Three qubits, and one mode with transverse coupling

With Pauli matrices X, Y, Z and an untruncated oscillator a, in units of a's quantum,
H = 0.5(Z₁ + Z₂ + Z₃) + a†a + 0.4(X₁ + X₂ + X₃)(a + a†).
Bound the ground energy E from below, by sums of squares and by constraints on the ground state's moments.

Bounds are rounded outwards (lower ones down, upper ones up). Gaps and percentages come from the printed numbers, unless stated otherwise.

H is real and commutes with Z₁Z₂Z₃(−1)^(a†a) and permutations of the qubits. A Ritz state with up to 12 quanta gives E ≤ −1.9532498, which is S ≈ 0.453 below the uncoupled level at −1.500. Dropping the square A†A with A = 0.4(X₁ + X₂ + X₃) + a leaves −0.48 + 0.5(Z₁ + Z₂ + Z₃) − 0.32(X₁X₂ + X₁X₃ + X₂X₃), so E ≥ −2.1773, a gap of 0.49 S.

Any other squares A†A may be dropped too, if what remains acts on the qubits alone. Letting A combine a, a† and qubit operators of the same symmetry gives −1.9808, closing 88% of that gap. Further terms in A, the best pair first, with the runners-up in brackets:
(X₁X₂a + X₁X₃a + X₂X₃a) and (X₁X₂a† + X₁X₃a† + X₂X₃a†): −1.95388, 99.7% closed (in their place, the pair with (Z₁Z₂a + Z₁Z₃a + Z₂Z₃a) would reach about −1.96372 and that with Z₁Z₂Z₃a −1.97043).

Pruned and rounded, such a certificate is H = R + Σ Qᵢⱼvᵢ†vⱼ, with Q positive semidefinite and given by its lower triangle:
v = (X₁ + X₂ + X₃, i(Y₁ + Y₂ + Y₃), X₁Z₂ + Z₁X₂ + X₁Z₃ + Z₁X₃ + X₂Z₃ + Z₂X₃, X₁Y₂Y₃ + Y₁X₂Y₃ + Y₁Y₂X₃, a, a†),
Q = [0.189; −0.104, 0.084; 0.015, −0.022, 0.009; 0.006, −0.008, 0.003, 0.002; 0.32, −0.08, −0.026, −0.009, 0.915; 0.08, −0.08, 0.026, 0.009, 0, 0.085].
Expanding reproduces H's terms with oscillators, here up to adjoints and relabelling:
X₁a: 0.32 + 0.08 = 0.4
a†a: 0.915 + 0.085 = 1
iY₁a: 0.08 − 0.08 = 0
X₁Z₂a: −0.026 + 0.026 = 0
X₁Y₂Y₃a: −0.009 + 0.009 = 0
What remains is R = −0.964 + 0.232(Z₁ + Z₂ + Z₃) − 0.308(X₁X₂ + X₁X₃ + X₂X₃) − 0.198(Y₁Y₂ + Y₁Y₃ + Y₂Y₃) − 0.11(Z₁Z₂ + Z₁Z₃ + Z₂Z₃) − 0.072(X₁X₂Z₃ + X₁Z₂X₃ + Z₁X₂X₃) − 0.004(Y₁Y₂Z₃ + Y₁Z₂Y₃ + Z₁Y₂Y₃), whose lowest eigenvalue gives E ≥ −2.014. This short version closes 73% of the first gap.

Allowing every A that is linear in the oscillator is the same as minimizing ⟨H⟩ over moments of degree 2 with all ⟨A†A⟩ ≥ 0, and gives −1.953300. An eigenstate also has ⟨[H, O]⟩ = 0, which that optimum violates. Of the most violated cases, these four gain most, with shares from unrounded bounds:
[H, X₁Z₂a] = −0.4Z₂ − 0.4iX₁Y₂ − 0.4X₁Z₂X₃ − X₁Z₂a + iY₁Z₂a − 0.8i(X₁Y₂a² + X₁Y₂a†a) has the mean 6.3e-4. Imposed alone, it closes 1.5% of what is left.
[H, X₁X₂a²] = −0.8(X₁a + X₂a) − 0.8X₁X₂X₃a − 2X₁X₂a² + i(X₁Y₂a² + Y₁X₂a²) has the mean −0.0021. Imposed alone, it closes 1.2% of what is left.
[H, X₁Z₂Z₃a] = −0.4Z₂Z₃ − 0.4i(X₁Y₂Z₃ + X₁Z₂Y₃) − X₁Z₂Z₃a + iY₁Z₂Z₃a − 0.8i(X₁Y₂Z₃a² + X₁Y₂Z₃a†a + X₁Z₂Y₃a² + X₁Z₂Y₃a†a) has the mean −5.8e-4. Imposed alone, it closes under 1% of what is left.
[H, X₁Y₂Y₃a] = −0.4Y₂Y₃ + 0.4i(X₁Y₂Z₃ + X₁Z₂Y₃) − i(X₁X₂Y₃a + X₁Y₂X₃a − Y₁Y₂Y₃a) − X₁Y₂Y₃a + 0.8i(X₁Y₂Z₃a² + X₁Y₂Z₃a†a + X₁Z₂Y₃a² + X₁Z₂Y₃a†a) has the mean 6.5e-4. Imposed alone, it closes under 1% of what is left.
A ground state has ⟨O†[H, O]⟩ ≥ 0 as well, since O cannot lower its energy. One case limits the fourth moment:
O = a²: ⟨0.8(X₁a†²a + X₂a†²a + X₃a†²a) + 2a†²a²⟩ ≤ 0.

In the table O runs over the products whose commutator fits the degree, and ⟨Oᵢ†[H, Oⱼ]⟩ is a positive matrix. A row keeps the bound from a subset of its constraints if that came out higher.
constraints | moments | lower bound | gap/S | time
degree 2: squares | 35 | −1.953300 | 1.1e-4 | 20 ms
and [H, O] | 35 | −1.953275 | 5.6e-5 | 30 ms
and O†[H, O] | 35 | −1.953275* | 5.6e-5 | 0.1 s
degree 4: squares alone | 83 | −1.953300 | 1.1e-4 | 90 ms
and O†[H, O] for O = a² | 83 | −1.953264 | 3.1e-5 | 80 ms
and [H, O] | 83 | −1.9532533 | 7.7e-6 | 80 ms
and O†[H, O] | 83 | −1.9532533* | 7.7e-6 | 2 s
*Proved, but the solver was too inaccurate to tell whether these constraints give more.
Squares of degree 4 alone gain nothing, as their quartic terms cannot cancel. The solver's residuals are bounded with the ground state's ‖aᵏψ‖ ≤ 1.2ᵏ, which follows from taking those powers for O. Maximizing ⟨H⟩ under the last row's constraints gives E ≤ −1.95310 with no trial state.

With ⟨H⟩ held below the Ritz bound, the sixth row encloses these moments of the equal mixture of ground states:
moment | first row's optimum (uncertified) | proved
⟨Z₁⟩ | −0.685 | [−0.6850, −0.6849]
⟨X₁a⟩ | −0.677 | [−0.6767, −0.6766]
⟨a²⟩ | 0.812 | [0.8119, 0.8121]
⟨a†a⟩ | 0.699 | [0.6981, 0.6983]